Two-electron density-matrix bounds for quartet LiC, (5e, 8o)

The bond length is set to 1.87 Å. H is the Coulomb Hamiltonian of 5 electrons in the 8 natural orbitals of a ⁴A₂ CASSCF/cc-pVDZ solution, with 2 inner orbitals (2 a₁) kept full. This finite model is defined by its integrals in double precision, and its lower bounds say nothing about the continuum.

Orbitals (C2v labels; main atomic weights; outer means beyond the valence shells):
1 (a₁): σ on C; C 2s 88%, Li 2s 8%
2 (a₁): C 2pσ
3 (b₁), 4 (b₂): C 2pπ
5 (a₁): σ*; Li 2s 35%, Li 2p 25%, non-valence 28%
6 (b₁), 7 (b₂): partly outer C pπ
8 (a₁): outer σ

The determinant Φ with occupations |21110000⟩ and unpaired spins up lies at −45.1832 hartree. E is H's lowest quartet eigenvalue, in millihartree (mEh) from there, and −E will be called the correlation energy. How closely does each positivity condition bound E, and what does it forbid?

Energy bounds are rounded outwards (lower ones down, upper ones up). The gaps and percentages that follow come from the printed numbers, and are rounded down where marked ≥.

⟨H⟩ is linear in the one- and two-electron density matrices (the moments), so its minimum under conditions that every state obeys is a lower bound, here certified in interval arithmetic. The minimizing moments are called the optimum. With annihilators a, occupations n = a†a and their total N, ⟨B†B⟩ ≥ 0 for any linear combination B of monomials aa (D), a†a† (Q) or a†a (G). For aaa (T1) or a†aa (T2), the three-electron terms cancel in ⟨B†B + BB†⟩ ≥ 0. With S_z = S = 3/2, the sum rules are ⟨X(N↑ − 4)⟩ = ⟨X(N↓ − 1)⟩ = ⟨XS₊⟩ = 0 for X = 1 or a†a. They fix 6 ↑↑, 4 ↑↓ and 0 ↓↓ electron pairs, and 6, 28 and 21 hole pairs. The 876 distinct moments fill blocks of these sizes.
operators | A₁ | A₂ | B₁ | B₂
D, Q, ΔS_z = 0 | 24 | 8 | 16 | 16
D, Q, ΔS_z = ±1 | 8 | 4 | 8 | 8
G, ΔS_z = 0 | 48 | 16 | 32 | 32
G, ΔS_z = ±1 | 24 | 8 | 16 | 16
T1, ΔS_z = ±1/2 | 64 | 48 | 56 | 56
T1, ΔS_z = ±3/2 | 12 | 16 | 14 | 14
T2, ΔS_z = ±1/2 | 224 | 144 | 184 | 184
T2, ΔS_z = ±3/2 | 64 | 48 | 56 | 56

H couples Φ by V = 76 mEh to a function with occupations |21000110⟩ that lies Δ = 969 above it, so those two alone reach about Δ/2 − √(V² + Δ²/4) = −5.9. Full CI (144 ⁴A₂ functions) gives a state Ψ with the leading weights |21110000⟩ 0.968, |21000110⟩ 0.0035, |11011100⟩ 0.0031, |11101010⟩ 0.0031, |01112000⟩ 0.0021, |20010101⟩ 0.0018 and occupations 1.971, 0.992, 0.991, 0.991, 0.018, 0.015, 0.015, 0.009. Ψ proves E ≤ −45.5570 and is numerically exact, so a lower bound's gap to that is its own slack. Among cheaper upper bounds, CISD (59 functions) gives −44.51, CISDT (116 functions) gives −45.00 and CISDTQ (142 functions) gives −45.5489, with excitations counted by orbital occupations.

In the ladder, Pauli caps each spin orbital at one electron. An eigenvalue is the least value of a condition's mean square over B with coefficients of norm 1, and the last column has those below −10⁻⁵ of the next two conditions, at each optimum.
conditions | E ≥ | gap | gap over −E | seconds | eigenvalues
D | −924 | 878.443 | 1928% | 0.5 | Q −1.1, G −3.0
D+Pauli | −419 | 373.443 | 820% | 0.6 | Q −0.87, G −2.2
DQ | −179.3 | 133.743 | 294% | 0.6 | G −0.45, T1 −0.15
DG | −47.001 | 1.444 | 3.2% | 0.8 | Q −0.0013, T1 −0.0028
DQG | −46.763 | 1.206 | 2.6% | 1.0 | T1 −0.0028, T2 −0.0031
DQG+T1 | −46.067 | 0.510 | 1.1% | 1.5 | T2 −0.00036
DQG+T2 | −45.5711 | 0.0141 | 0.031% | 8.0 | –
DQG+T1+T2 | −45.5710 | 0.0140 | 0.031% | 11 | –

D alone lets orbital 1 [σ on C] hold 2.44 electrons, and Pauli closes 57% of the D gap.

The D+Pauli optimum violates Q, for example on orbitals 1 [σ on C] and 3 [C 2pπ]. For B = a†₁↑a†₃↑, B†B = (1−n₁↑)(1−n₃↑) = 1 − n₁↑ − n₃↑ + n₁↑n₃↑ has the mean 0.001 in Ψ, but −0.869 in that optimum. In all, Q closes 64% of the D+Pauli gap. Imposing this inequality alone gives E ≥ −416, or 1.3% of the gain from Q. All of Q on these 2 orbitals gives E ≥ −396, or 9.6% of that gain.

The DQ optimum violates G, for example on orbital 1 [σ on C]. For B = a†₁↑a₁↓, B†B = (1−n₁↑)n₁↓ = n₁↓ − n₁↑n₁↓ has the mean 0.003 in Ψ, but −0.034 in that optimum. In all, G closes 99.1% of the DQ gap. Imposing this inequality alone gives E ≥ −173.8, or 4.1% of the gain from G.

The DG optimum violates Q, for example on orbitals 3, 4 [C 2pπ] and 6, 7 [partly outer C pπ]. Take B₁ = a†₆↑a†₇↑ and B₂ = a†₃↑a†₄↑.
rounded mean of | Ψ | DG
B₁†B₁ = (1−n₆↑)(1−n₇↑) = 1 − n₆↑ − n₇↑ + n₆↑n₇↑ | 0.9767 | 0.9762
B₂†B₂ = (1−n₃↑)(1−n₄↑) = 1 − n₃↑ − n₄↑ + n₃↑n₄↑ | 0.0037 | 0.0033
B₁†B₂ = a₇↑a₆↑a†₃↑a†₄↑ = a†₃↑a†₄↑a₇↑a₆↑ | 0.0589 | 0.0648
In the last column the cross term's size exceeds the Cauchy–Schwarz limit √(0.9762×0.0033) = 0.0568. For B = B₁ − 12B₂, ⟨B†B⟩ = 0.9762 + 144×0.0033 − 24×0.0648 = −0.1038, against 0.0959 in Ψ. In all, Q closes 16% of the DG gap. Imposing this 2×2 block alone gives E ≥ −46.974, or 11% of the gain from Q. All of Q on these 4 orbitals gives E ≥ −46.972, or 12% of that gain.

The DQG optimum violates T1, for example on orbitals 1 [σ on C], 2 [C 2pσ], 3 [C 2pπ], 5 [σ*] and 6 [partly outer C pπ]. Take B₁ = a₆↑a₃↑a₁↑ and B₂ = a₅↑a₂↑a₁↑ (braces are anticommutators).
rounded mean of | Ψ | DQG
{B₁†, B₁} = n₁↑n₃↑n₆↑ + (1−n₁↑)(1−n₃↑)(1−n₆↑) = 1 − n₁↑ − n₃↑ − n₆↑ + n₁↑n₃↑ + n₁↑n₆↑ + n₃↑n₆↑ | 0.0015 | 0.0012
{B₂†, B₂} = n₁↑n₂↑n₅↑ + (1−n₁↑)(1−n₂↑)(1−n₅↑) | 0.0015 | 0.0000
{B₁†, B₂} = [n₁↑ + (1−n₁↑)]a†₃↑a†₆↑a₅↑a₂↑ = a†₃↑a†₆↑a₅↑a₂↑ | 0.0009 | 0.0008
In the last column B₂ has a mean square of about zero, which by Cauchy–Schwarz leaves no room for such a cross term. For B = B₁ − 2B₂, ⟨B†B + BB†⟩ = 0.0012 + 4×0.0000 − 4×0.0008 = −0.0020, against 0.0039 in Ψ. In all, T1 closes 58% of the DQG gap. Imposing this 2×2 block alone gives E ≥ −46.757, or 0.9% of the gain from T1. All of T1 on these 5 orbitals gives E ≥ −46.614, or 21% of that gain.

The DQG optimum violates T2, for example on orbitals 1 [σ on C], 2 [C 2pσ] and 8 [outer σ]. Take B₁ = a†₁↓a₈↑a₁↑ and B₂ = a†₁↓a₈↑a₂↑.
rounded mean of | Ψ | DQG
{B₁†, B₁} = n₁↑(1−n₁↓)n₈↑ + (1−n₁↑)n₁↓(1−n₈↑) = n₁↓ − n₁↑n₁↓ + n₁↑n₈↑ − n₁↓n₈↑ | 0.0041 | 0.0031
{B₂†, B₂} = (1−n₁↓)n₂↑n₈↑ + n₁↓(1−n₂↑)(1−n₈↑) | 0.0022 | 0.0020
{B₁†, B₂} = [(1−n₁↓)n₈↑ − n₁↓(1−n₈↑)]a†₁↑a₂↑ = −(n₁↓ − n₈↑)a†₁↑a₂↑ | 0.0025 | 0.0029
In the last column the cross term's size exceeds the Cauchy–Schwarz limit √(0.0031×0.0020) = 0.0025. For B = B₁ − B₂, ⟨B†B + BB†⟩ = 0.0031 + 0.0020 − 2×0.0029 = −0.0007, against 0.0013 in Ψ. In all, T2 closes 99% of the DQG gap. Imposing this 2×2 block alone gives E ≥ −46.744, or 1.6% of the gain from T2. All of T2 on these 3 orbitals gives E ≥ −46.724, or 3.3% of that gain.

T2 closes 97% of the DQG+T1 gap. Its eigenvalue −0.00036 at that optimum belongs to B = 0.37 n₈↑a₂↑ − 0.36 a†₆↑a₈↑a₃↑ + 0.36 a†₇↑a₈↑a₄↑ − 0.34 a†₅↑a₈↑a₂↑ − 0.26 a†₅↓a₈↑a₁↓ + …

The optima's moments, here and above, are uncertified. In this selection, n with no arrow counts both spins, and S is an orbital's spin.
rounded mean of | Ψ | DQG+T1+T2 | DQG+T1 | DQG | DQ
n₁ | 1.971 | 1.971 | 1.970 | 1.969 | 1.847
n₂ | 0.992 | 0.992 | 0.991 | 0.992 | 0.964
n₃, n₄ | 0.991 | 0.991 | 0.991 | 0.990 | 0.955
n₅ | 0.018 | 0.018 | 0.018 | 0.018 | 0.083
n₆, n₇ | 0.015 | 0.015 | 0.015 | 0.015 | 0.066
n₈ | 0.009 | 0.009 | 0.009 | 0.010 | 0.063
a†₅↑a†₅↓a₁↓a₁↑ | −0.046 | −0.046 | −0.046 | −0.047 | −0.134
a†₆↑a†₆↓a₁↓a₁↑ | −0.021 | −0.021 | −0.022 | −0.021 | −0.023
a†₈↑a†₈↓a₁↓a₁↑ | −0.013 | −0.013 | −0.013 | −0.013 | −0.028
S₃·S₄ | 0.244 | 0.244 | 0.244 | 0.244 | 0.237
S₂·S₃ | 0.244 | 0.244 | 0.243 | 0.243 | 0.234

So −45.5710 ≤ E ≤ −45.5570. CISD provably holds at least 44.51/46.763 ≥ 95.1% of the correlation energy by DQG, and 44.51/45.5710 ≥ 97.6% by DQG+T1+T2.